The dipole moment μ_z of CH₂CHCHCHCHNH from density matrices under an energy cap

C₅H₇N is the planar all-trans zigzag CH₂–CH–CH–CH–CH–NH, numbered 1 to 6 in that order. Its chain bonds lie in the yz plane at ±30° to +y, with the even atoms towards +z, and all its angles are 120°, with the zigzag continued by the H on N6. It has C1–C2 = 1.35, C2–C3 = 1.46, C3–C4 = 1.36, C4–C5 = 1.46, C5–N6 = 1.28, C–H = 1.09 and N–H = 1.01 Å. Ĥ is the Coulomb Hamiltonian of 6 π electrons (38 more are frozen) in 6 orbitals: π₁² π₂² π₃² of Hartree–Fock (RHF) in cc-pVDZ, and the 3 virtual π combinations closest to the STO-3G space. Its rounded integrals define a finite-basis problem, not the continuum one. Energies are in mEh, with totals counted from E(RHF) = −247.825 Eh. The Fock levels are π₁ −484 (27% on C5), π₂ −423 (29% on C2), π₃ −312 (27% each on C1 and C4), π₄ 165 (23% on C3), π₅ 303 and π₆ 401 (27% each on C3 and C4). Percentages are uncertified weights of orbitals on atoms and, below, of vectors in excitations i → a of the RHF determinant (only the largest are listed).

ψ is the lowest of 175 ¹A′ states (in Cs), and A is the dipole moment μ_z, Σqz over all charges q, about the centre of nuclear charge (in D). Operators are projected on these states. Enclose ⟨A⟩ in ψ by semidefinite programs over the 372 elements of the one- and two-electron density matrices, given the electron number N, the spin S and an upper bound U on the energy. Bounds are rounded outwards. Widths are taken from the printed bounds; other table entries, intermediate steps and diagnostics use unrounded values.

The one-electron matrix of A has the rounded eigenvalues −2.04, −1.77, −1.25, 1.18, 1.51, 1.77, and the frozen electrons add −0.64. Filling the unrounded ones from either end with 3 pairs gives A₋ = −10.8 ≤ A ≤ A₊ = 8.3. Shell by shell, RHF gives −0.6397 (frozen electrons) − 2×0.0648 (π₁) − 2×0.2150 (π₂) − 2×0.2762 (π₃) ≈ −1.752. Every state has ⟨O†O⟩ ≥ 0 for O ~ aa (D), a†a† (Q) and a†a (G), and ⟨O†O + OO†⟩ ≥ 0 for aaa (T1) and a†aa (T2). For O ~ a†a that keep its spin and spatial symmetry, the eigenstate ψ also obeys 15 Brillouin equations ⟨[Ĥ, O]⟩ = 0 (B) and, being the lowest, stability, ⟨[O†, [Ĥ, O]]⟩ ≥ 0 (St). So ⟨A⟩ lies between the extremes of A over all density matrices that pass these tests and have ⟨Ĥ⟩ ≤ U; no gap is needed. With U = −79.73, from full CI, verified dual solutions give these intervals, whose widths are in units of 0.157, the distance from RHF's −1.752 to the uncertified true −1.595:
conditions | largest block | seconds | energy ≥ | ⟨A⟩ | width
D and occupations ≤ 2 | 21 | 0.21 | −1264 | [−10.8, 8.0] | 120
DQ | 21 | 0.27 | −432 | [−4.3, 1.4] | 36
DQG | 36 | 0.75 | −83.2 | [−2.2, −1.0] | 7.6
DQG + B | 36 | 0.71 | −83.2 | [−1.68, −1.50] | 1.1
DQG + T1 + T2 | 216 | 16 | −79.771 | [−1.66, −1.53] | 0.83
DQG + T1 + T2 + B | 216 | 16 | −79.771 | [−1.602, −1.588] | 0.089

B removes 85% of the DQG width. It cannot raise the energy bound, since the relaxed set is closed under orbital rotations. T1 and T2 take the distance from that bound to U from 3.47 to 0.041, for which a square-root law predicts a width of 1.2×√(0.041/3.47) ≈ 0.13; it is 0.13. Keeping occupations between 0 and 2, DQG + B gives [−1.71, −1.45] without D, [−1.70, −1.48] without Q and [−3.1, 0.4] without G.

On states of this N and S, with the squares O†O sorted by O's spin, the DQG certificates read, with rounded multipliers, A + 2.2 ⪰ 0.0765(U − Ĥ) + squares, whose mean in ψ includes 32% from singlet D, 27% from singlet G and 20% from singlet Q; and −1.0 − A ⪰ 0.0759(U − Ĥ) + squares, whose mean in ψ includes 35% from singlet D, 26% from singlet G and 22% from singlet Q. DQG's extreme one-electron density matrices (uncertified) differ most in:
element | of A | at the minimum | in ψ | at the maximum
π₃–π₄ | 1.36 | −0.040 | 0.027 | 0.074
π₂–π₅ | 1.48 | −0.041 | 0.014 | 0.060
π₁–π₆ | 1.66 | −0.043 | 0.005 | 0.053
π₃–π₅ | 0.44 | −0.021 | −0.022 | 0.017
The minimum has |⟨[Ĥ, O]⟩| = 82 for the rotation of π₁ into π₆, and a violated doublet T2 condition, led by a†(π₆) a(π₅) a(π₄). The maximum has |⟨[Ĥ, O]⟩| = 83 for the rotation of π₁ into π₆, and a violated doublet T2 condition, led by a†(π₂) a(π₁) a(π₄).

Looser caps give these intervals, beside the extremes over genuine states under the same cap:
cap U | all ¹A′ states (uncertified) | DQG | DQG + B | DQG + B + St
none | – | [−10.8, 8.3] | [−6.4, 4.0] | [−4.3, 1.8]
0 (RHF) | [−4.2, 0.9] | [−4.3, 1.0] | [−2.2, −0.9] | [−2.2, −0.9]
−74.6 (CISD) | [−2.2, −1.0] | [−2.5, −0.7] | [−1.72, −1.45] | [−1.72, −1.45]
−79.73 (full CI) | [−1.622, −1.568] | [−2.2, −1.0] | [−1.68, −1.50] | [−1.68, −1.50]

Under the RHF and CISD caps, DQG + B gives a narrower interval than perfect knowledge of which density matrices belong to states would. With no cap, B and St leave 32% of DQG's interval, and B alone 54%. The RHF value, −1.7517, is first excluded by DQG + B, and DQG + T1 + T2 + B proves that correlation in this space raises ⟨A⟩ by 0.149 to 0.164 D. ⟨A⟩ is negative, as DQG is the first to prove.